Ising model on the simple cubic lattice, with J₁, J₃, W and h

The infinite simple cubic lattice consists of the integer points (x, y, z), with metric R² = x² + y² + z². Each site has a spin σ = ±1, and H = Σ J σᵢσⱼ + Σ W σᵢσⱼσₖ − Σ h σᵢ, counting each pair once, with couplings labelled by symmetry class. W acts on every image of the right triangle (0,0,0), (1,0,0), (0,1,0) (12 per site).

class | R² | example | pairs per site
1 | 1 | (0,0,0) to (1,0,0) | 3
3 | 3 | (0,0,0) to (1,1,1) | 4

Bound the ground-state energy per site, E₀, for (J₁, J₃, W, h) = (−8, 6, 2, 13), (4, −1, −1, 3), (3, −1, 1, 1), (3, 2, 1, 27) and (5, 1, 1, 71).

With spatial averages M = ⟨σ⟩, C = ⟨σᵢσⱼ⟩ and T = ⟨σᵢσⱼσₖ⟩, the energy per site is E = 3J₁C₁ + 4J₃C₃ + 12WT − hM. An inequality that holds in every state of a small cluster can be averaged over all the cluster's symmetry images. That makes it a linear constraint on these moments in any configuration, periodic or not. Below, a, b, c, … are the values on a cluster's sites, in order, and brackets give the classes of their pairs. Each step adds a constraint that the last optimum violates, and minimizes E again. The steps were picked from a wider search, with the final certificate known.

For (−8, 6, 2, 13), E = −13M − 24C₁ + 24C₃ + 24T. Term by term, E ≥ −85 at the moments (M, C₁, C₃, T) = (1, 1, −1, −1).
On the pair a (0,0,0), b (1,1,1) [in class 3], L₁ = ⟨(1−a)(1−b)⟩ = 1 − 2M + C₃ ≥ 0. It was −2 at the last optimum; now linear programming gives E ≥ −72 at (0, 1, −1, −1).
On the right triangle a (0,0,0), b (1,0,0), c (0,1,0), add these lines, whose means follow the arrows:
  −(b + c) → −2M
  −(ab + ac) → −2C₁
  2abc → 2T
Over 2³ states the least sum is −2, so L₂ = 1 − M − C₁ + T ≥ 0. It was −1; now E ≥ −59 at (−1, 1, −1, −1).
On the sites of L₁, L₃ = ⟨(1+a)(1+b)⟩ = 1 + 2M + C₃ ≥ 0. It was −2; now E ≥ −48 at (0, 1, −1, 0).
On the tetrahedron a (0,0,0), b (1,0,0), c (1,1,0), d (0,0,1), add:
  −(c + d) → −2M
  −(ab + ad + bc) → −3C₁
  cd → C₃
  abc + abd → 2T
Over 2⁴ states the least sum is −2, so L₄ = 2 − 2M − 3C₁ + C₃ + 2T ≥ 0. It was −2; now E ≥ −40 at (0, −1/3, −1, −1).
On the sites of L₄, add:
  cd → C₃
  abc + abd → 2T
Over 2⁴ states the least sum is −1, so L₅ = 1 + C₃ + 2T ≥ 0. It was −2; now E ≥ −32 at (0, 1/3, −1, 0).
The certificate is E + 32 = (3/2)L₃ + 8L₄ + 4L₅ + (21/2)(1 + C₃), in which no term is negative. From above, a search of periodic cells suggests σ = −1 only where z ≡ 0 mod 2 (2-site cell). Per cell 2 of 6 and 8 of 8 pairs are antiparallel, which matches the optimum, so E₀ = −32.
Relative to the ordering energy (a uniformly random configuration’s energy minus this one’s), 32, the gap went 166%, 125%, 84%, 50%, 25%, 0, and dropping one constraint reopens it to 9.4% (L₃), 50% (L₄) or 25% (L₅). For general couplings the multipliers are (−2J₁ − h)/2 on L₃, −J₁ on L₄, J₁ + 6W on L₅ and (2J₁ + 8J₃ − 12W + h)/2 on (1 + C₃). Varying h alone, the proof holds for −8 ≤ h ≤ 16.

For (4, −1, −1, 3), E = −3M + 12C₁ − 4C₃ − 12T. With L₁ to L₅, E ≥ −31 at (1, −1, 1, 1).
On (0,0,0), (1,0,0) [in class 1], L₆ = ⟨(1−a)(1−b)⟩ = 1 − 2M + C₁ ≥ 0. It was −2; now E ≥ −28 at (0, −1, 1, 1).
On the sites of L₂, add:
  −(b + c) → −2M
  ab + ac → 2C₁
  −2abc → −2T
Over 2³ states the least sum is −2, so L₇ = 1 − M + C₁ − T ≥ 0. It was −1; now E ≥ −25 at (−1, −1, 1, 1).
On the sites of L₆, L₈ = ⟨(1+a)(1+b)⟩ = 1 + 2M + C₁ ≥ 0. It was −2; now E ≥ −19 at (−1/3, −1/3, 1, 1).
On the square a (0,0,0), b (1,0,0), c (0,1,0), d (1,1,0), add:
  ab + ac + bd + cd → 4C₁
  −2(abc + abd + acd + bcd) → −8T
Over 2⁴ states the least sum is −4, so L₉ = 1 + C₁ − 2T ≥ 0. It was −4/3; now E ≥ −16 at (0, −1, 1, 0).
On the tetrahedron a (1,1,0), b (0,0,1), c (0,0,0), d (1,0,0) [bc, cd, da in class 1; ab in 3], one of a = b, b ≠ c, c ≠ d, d ≠ a must fail. Their failure rates obey (1 − C₃)/2 + 3(1 + C₁)/2 ≥ 1, or L₁₀ = 2 + 3C₁ − C₃ ≥ 0. It was −2; now E ≥ −13 at (1/3, −1/3, 1, 1/3).
On the sites of L₄, add:
  −(c + d) − 2(a + b) → −6M
  2(ab + ad + bc) → 6C₁
  −2cd → −2C₃
  −(abc + abd) → −2T
Over 2⁴ states the least sum is −4, so L₁₁ = 2 − 3M + 3C₁ − C₃ − T ≥ 0. It was −4/3; now E ≥ −35/3 at (−1/9, −1/3, 1, 1/3).
On a (0,0,0), b (1,0,0), c (0,1,0), d (1,1,0), e (0,0,1), add:
  −(b + c) → −2M
  2ae + ab + ac + bd + cd → 6C₁
  −2de → −2C₃
  −(abd + acd) − 2(abc + bcd) → −6T
Over 2⁵ states the least sum is −4, so L₁₂ = 2 − M + 3C₁ − C₃ − 3T ≥ 0. It was −8/9; now E ≥ −17/2 at (−1/2, 0, 1, 1/2).
The certificate is E + 17/2 = (3/8)L₈ + (3/8)L₉ + (15/4)L₁₂ + (1/4)(1 − C₃). Take σ = +1 only at (0,0,0), with periods (1,1,1), (1,−1,1), (−1,1,1) (4-site cell). Per cell 6 of 12 and 0 of 16 pairs are antiparallel, which matches the optimum, so E₀ = −17/2.
Relative to the ordering energy, 17/2, the gap went 265%, 229%, 194%, 124%, 88%, 53%, 37%, 0, and dropping one constraint reopens it to 5.9% (L₈), 2.5% (L₉) or 37% (L₁₂). The simpler choice of σ = −1 only where x + y + z ≡ 0 mod 2 (2-site cell, rock-salt order) has moments (0, −1, −1, 0), so the certificate's nonzero term is 1 − C₃ = 2, and it lies (1/4)·2 = 1/2 above the lower bound.

For (3, −1, 1, 1), E = −M + 9C₁ − 4C₃ + 12T. With L₁ to L₁₂, E ≥ −58/3 at (1/3, −1/3, 1, −1).
On the sites of L₉, add:
  ab + ac + bd + cd → 4C₁
  2(abc + abd + acd + bcd) → 8T
Over 2⁴ states the least sum is −4, so L₁₃ = 1 + C₁ + 2T ≥ 0. It was −4/3; now E ≥ −100/9 at (1/9, −1/3, 1, −1/3).
On the sites of L₁₂, add:
  b + c → 2M
  2ae + ab + ac + bd + cd → 6C₁
  −2de → −2C₃
  2(abc + bcd) + abd + acd → 6T
Over 2⁵ states the least sum is −4, so L₁₄ = 2 + M + 3C₁ − C₃ + 3T ≥ 0. It was −8/9; now E ≥ −21/2 at (1/2, 0, 1, −1/2).
The certificate is E + 21/2 = (9/16)L₁₁ + (21/4)L₁₃ + (11/16)L₁₄ + (11/4)(1 − C₃). Take σ = −1 only at (0,0,0), with periods (1,1,1), (1,−1,1), (−1,1,1) (4-site cell). Per cell 6 of 12 and 0 of 16 pairs are antiparallel, which matches the optimum, so E₀ = −21/2.
Relative to the ordering energy, 21/2, the gap went 84%, 5.8%, 0, and dropping one constraint reopens it to 5.8% (L₁₄). Dropping just L₁₁ or L₁₃ costs nothing. As C₁ = (1/8)L₁₁ − (1/2)L₁₃ + (3/8)L₁₄ − (1/2)(1 − C₃), any configuration within ε of E₀ has −(2/11)ε ≤ C₁ ≤ (6/11)ε.

For (3, 2, 1, 27), E = −27M + 9C₁ + 8C₃ + 12T. With L₁ to L₁₄, E ≥ −39/2 at (1/2, 0, 0, −1/2).
On the sites of L₁₂, add:
  −2(d + e) → −4M
  −(ab + ac) → −2C₁
  2de → 2C₃
  2(abe + ace + bcd) + abd + acd → 8T
Over 2⁵ states the least sum is −4, so L₁₅ = 2 − 2M − C₁ + C₃ + 4T ≥ 0. It was −1; now E ≥ −56/3 at (1/3, −1/3, −1/3, −1/3).
On a (0,0,0), b (1,0,0), c (0,1,0), d (1,1,0), e (0,0,1), f (1,0,1), g (0,1,1), add:
  −(a + d + f + g) − 2(b + c + e) → −10M
  2(bg + cf + de) → 6C₃
  2(bdf + cdg + efg) + abc + abd + abe + abf + acd + ace + acg + aef + aeg + bcd + bef + ceg → 18T
Over 2⁷ states the least sum is −10, so L₁₆ = 5 − 5M + 3C₃ + 9T ≥ 0. It was −2/3; now E ≥ −73/4 at (1/4, −1/2, −1/2, −1/4).
The certificate is E + 73/4 = (47/16)L₁ + (51/16)L₅ + 9L₆ + (5/8)L₁₆. Take σ = −1 only at (0,0,0), (1,1,0), (1,0,1), with periods (2,0,0), (0,2,0), (0,0,2) (8-site cell). Per cell 18 of 24 and 24 of 32 pairs are antiparallel, which matches the optimum, so E₀ = −73/4.
Relative to the ordering energy, 73/4, the gap went 6.8%, 2.3%, 0, and dropping one constraint reopens it to 14% (L₁), 6.7% (L₆) or 2.3% (L₁₆). Dropping just L₅ costs nothing. As M = 1/4 − (3/16)L₁ + (9/16)L₅ − (1/8)L₁₆, any configuration within ε of E₀ has 1/4 − (1/5)ε ≤ M ≤ 1/4 + (3/17)ε.

For (5, 1, 1, 71), E = −71M + 15C₁ + 4C₃ + 12T. With L₁ to L₁₆, E ≥ −206/5 at (3/5, 1/5, 1/5, −1/5).
On a (0,0,0), b (1,0,0), c (0,1,0), d (1,1,0), e (0,0,1), f (1,0,1), add:
  −2(a + b) − 3(c + d + e + f) → −16M
  −2(ac + ae + bd + bf + cd + ef) → −12C₁
  4(cf + de) → 8C₃
  4(ace + bdf) + 3(acd + aef + bcd + bef) + abc + abd + abe + abf → 24T
Over 2⁶ states the least sum is −12, so L₁₇ = 3 − 4M − 3C₁ + 2C₃ + 6T ≥ 0. It was −4/5; now E ≥ −41 at (2/3, 1/3, 1/3, 0).
On the cube a (0,0,0), b (1,0,0), c (0,1,0), d (1,1,0), e (0,0,1), f (1,0,1), g (0,1,1), k (1,1,1), add:
  −5(a + b + c + d + e + f + g + k) → −40M
  −3(ab + ac + ae + bd + bf + cd + cg + dk + ef + eg + fk + gk) → −36C₁
  4(ak + bg + cf + de) → 16C₃
  2(abc + abd + abe + abf + acd + ace + acg + aef + aeg + bcd + bdf + bdk + bef + bfk + cdg + cdk + ceg + cgk + dfk + dgk + efg + efk + egk + fgk) → 48T
Over 2⁸ states the least sum is −28, so L₁₈ = 7 − 10M − 9C₁ + 4C₃ + 12T ≥ 0. It was −4/3; now E ≥ −163/4 at (3/4, 1/2, 1/2, 1/4).
The certificate is E + 163/4 = (13/4)L₁ + (39/4)L₂ + (423/16)L₆ + (3/16)L₁₈. Take σ = −1 only at (0,0,0), with periods (2,0,0), (0,2,0), (0,0,2) (8-site cell). Per cell 6 of 24 and 8 of 32 pairs are antiparallel, which matches the optimum, so E₀ = −163/4.
Relative to the ordering energy, 163/4, the gap went 1.1%, 0.61%, 0, and dropping one constraint reopens it to 1.6% (L₂), 14% (L₆) or 0.61% (L₁₈). Dropping just L₁ costs nothing. The simpler choice of σ = +1 everywhere has moments (1, 1, 1, 1), so the certificate's nonzero term is L₁₈ = 4, and it lies (3/16)·4 = 3/4 above the lower bound.

The searches whose results were kept took 2 s.